Local energies for the quantum Fredrickson–Andersen model on a trigonal bipyramid

The bonds ⟨ij⟩ are 1–2, 1–3, 1–4, 1–5, 2–3, 2–4, 2–5, 3–4, 3–5. Each site is 0 or 1 (excited, at energy δ), and at least one is excited. A site flips with amplitude −g times its number of excited neighbours. Enclose the lowest eigenvalue E₀ for
  (a) g = 1 on sites 4, 5 and 3 elsewhere; δ = −4 on sites 4, 5 and 3 elsewhere
  (b) g = 1; δ = 6 on sites 4, 5 and 2 elsewhere

Bounds are rounded outwards (lower ones down, upper ones up). Percentages come from the rounded numbers as printed.

(a) No off-diagonal element is positive, so by Perron–Frobenius some ground state is nonnegative and has every symmetry. Up to the site permutations (1 2 3), (1 2) and (4 5), the amplitudes (with their weights) are ψ₁ on 10000 (3), ψ₂ on 00010 (2), ψ₃ on 11000 (3), ψ₄ on 10010 (6), ψ₅ on 00011 (1), ψ₆ on 11100 (1), ψ₇ on 11010 (6), ψ₈ on 10011 (3), ψ₉ on 11110 (2), ψ₁₀ on 11011 (3), ψ₁₁ on 11111 (1). The weight w counts the configurations that share an amplitude. H is symmetric for the squared norm Σ wψ², and ⟨H⟩ = Σ wψ(Hψ)/Σ wψ². On the amplitudes, H acts as
  (Hψ)₁ = 3ψ₁ − 6ψ₃ − 2ψ₄
  (Hψ)₂ = −4ψ₂ − 9ψ₄
  (Hψ)₃ = −6ψ₁ + 6ψ₃ − 6ψ₆ − 4ψ₇
  (Hψ)₄ = −ψ₁ − 3ψ₂ − ψ₄ − 12ψ₇ − ψ₈
  (Hψ)₅ = −8ψ₅ − 18ψ₈
  (Hψ)₆ = −18ψ₃ + 9ψ₆ − 6ψ₉
  (Hψ)₇ = −2ψ₃ − 12ψ₄ + 2ψ₇ − 9ψ₉ − 2ψ₁₀
  (Hψ)₈ = −2ψ₄ − 6ψ₅ − 5ψ₈ − 18ψ₁₀
  (Hψ)₉ = −3ψ₆ − 27ψ₇ + 5ψ₉ − 3ψ₁₁
  (Hψ)₁₀ = −4ψ₇ − 18ψ₈ − 2ψ₁₀ − 12ψ₁₁
  (Hψ)₁₁ = −6ψ₉ − 36ψ₁₀ + ψ₁₁
The row sums are −5, −13, −10, −18, −26, −15, −23, −31, −28, −36, −41, so E₀ ≥ −41 (Gershgorin).

For any positive ψ, the lowest level is a weighted average of the entry-by-entry ratios Hψ/ψ, as the overlap of ψ with that nonnegative ground state shows. So the least ratio is a lower bound (Barta), while ⟨H⟩ is an upper bound. ψ = (1, 1, 1, 1, 3, 1, 2, 4, 2, 5, 6) gives Hψ = (−5, −13, −14, −33, −96, −21, −38, −130, −65, −162, −186), with ratios −5, −13, −14, −33, −32, −21, −19, −32.5, −32.5, −32.4, −31. The least gives E₀ ≥ −33, and ⟨H⟩ = (−15 − 26 − 42 − 198 − 288 − 21 − 456 − 1560 − 260 − 2430 − 1116)/(3 + 2 + 3 + 6 + 9 + 1 + 24 + 48 + 8 + 75 + 36) = −6412/215 ≤ −29.8232.

ψ = (1, 1, 1, 2, 11, 2, 3, 14, 4, 17, 20) gives Hψ = (−7, −22, −24, −56, −340, −24, −90, −446, −127, −538, −616), with ratios of about −7, −22, −24, −28, −30.91, −12, −30, −31.86, −31.75, −31.65, −30.8. The least gives E₀ ≥ −223/7 ≥ −31.8572, and ⟨H⟩ = (−21 − 44 − 72 − 672 − 3740 − 48 − 1620 − 18732 − 1016 − 27438 − 12320)/(3 + 2 + 3 + 24 + 121 + 4 + 54 + 588 + 32 + 867 + 400) ≤ −31.3265.

Hence −31.8572 ≤ E₀ ≤ −31.3265, a gap of 2.3% of the trial energy's depth below the best unsymmetrized configuration (at −8). Numerically (uncertified) E₀ ≈ −31.4089, so the lower bound has 84% of the slack.

(b) Now
  (Hψ)₁ = 2ψ₁ − 2ψ₃ − 2ψ₄
  (Hψ)₂ = 6ψ₂ − 3ψ₄
  (Hψ)₃ = −2ψ₁ + 4ψ₃ − 2ψ₆ − 4ψ₇
  (Hψ)₄ = −ψ₁ − ψ₂ + 8ψ₄ − 4ψ₇ − ψ₈
  (Hψ)₅ = 12ψ₅ − 6ψ₈
  (Hψ)₆ = −6ψ₃ + 6ψ₆ − 6ψ₉
  (Hψ)₇ = −2ψ₃ − 4ψ₄ + 10ψ₇ − 3ψ₉ − 2ψ₁₀
  (Hψ)₈ = −2ψ₄ − 2ψ₅ + 14ψ₈ − 6ψ₁₀
  (Hψ)₉ = −3ψ₆ − 9ψ₇ + 12ψ₉ − 3ψ₁₁
  (Hψ)₁₀ = −4ψ₇ − 6ψ₈ + 16ψ₁₀ − 4ψ₁₁
  (Hψ)₁₁ = −6ψ₉ − 12ψ₁₀ + 18ψ₁₁
The row sums are −2, 3, −4, 1, 6, −6, −1, 4, −3, 2, 0, so E₀ ≥ −6.

ψ = (3, 1, 5, 2, 1, 6, 3, 2, 4, 2, 3) gives Hψ = (−8, 0, −10, −2, 0, −18, −4, 10, −6, −4, 6), with ratios of about −2.67, 0, −2, −1, 0, −3, −1.33, 5, −1.5, −2, 2. The least gives E₀ ≥ −3, and ⟨H⟩ = (−72 − 150 − 24 − 108 − 72 + 60 − 48 − 24 + 18)/(27 + 2 + 75 + 24 + 1 + 36 + 54 + 12 + 32 + 12 + 9) = −105/71 ≤ −1.4788.

ψ = (11, 2, 16, 5, 2, 20, 8, 3, 11, 5, 7) gives Hψ = (−20, −3, −30, −8, 6, −42, −15, −2, −21, 2, 0), with ratios of about −1.82, −1.5, −1.875, −1.6, 3, −2.1, −1.875, −0.67, −1.91, 0.4, 0. The least gives E₀ ≥ −21/10 = −2.1, and ⟨H⟩ = (−660 − 12 − 1440 − 240 + 12 − 840 − 720 − 18 − 462 + 30)/(363 + 8 + 768 + 150 + 4 + 400 + 384 + 27 + 242 + 75 + 49) = −435/247 ≤ −1.7611.

Hence −2.1 ≤ E₀ ≤ −1.7611, a gap of 9.0% of the trial energy's depth below the best unsymmetrized configuration (at 2). Numerically E₀ ≈ −1.7972, so the lower bound has 89% of the slack.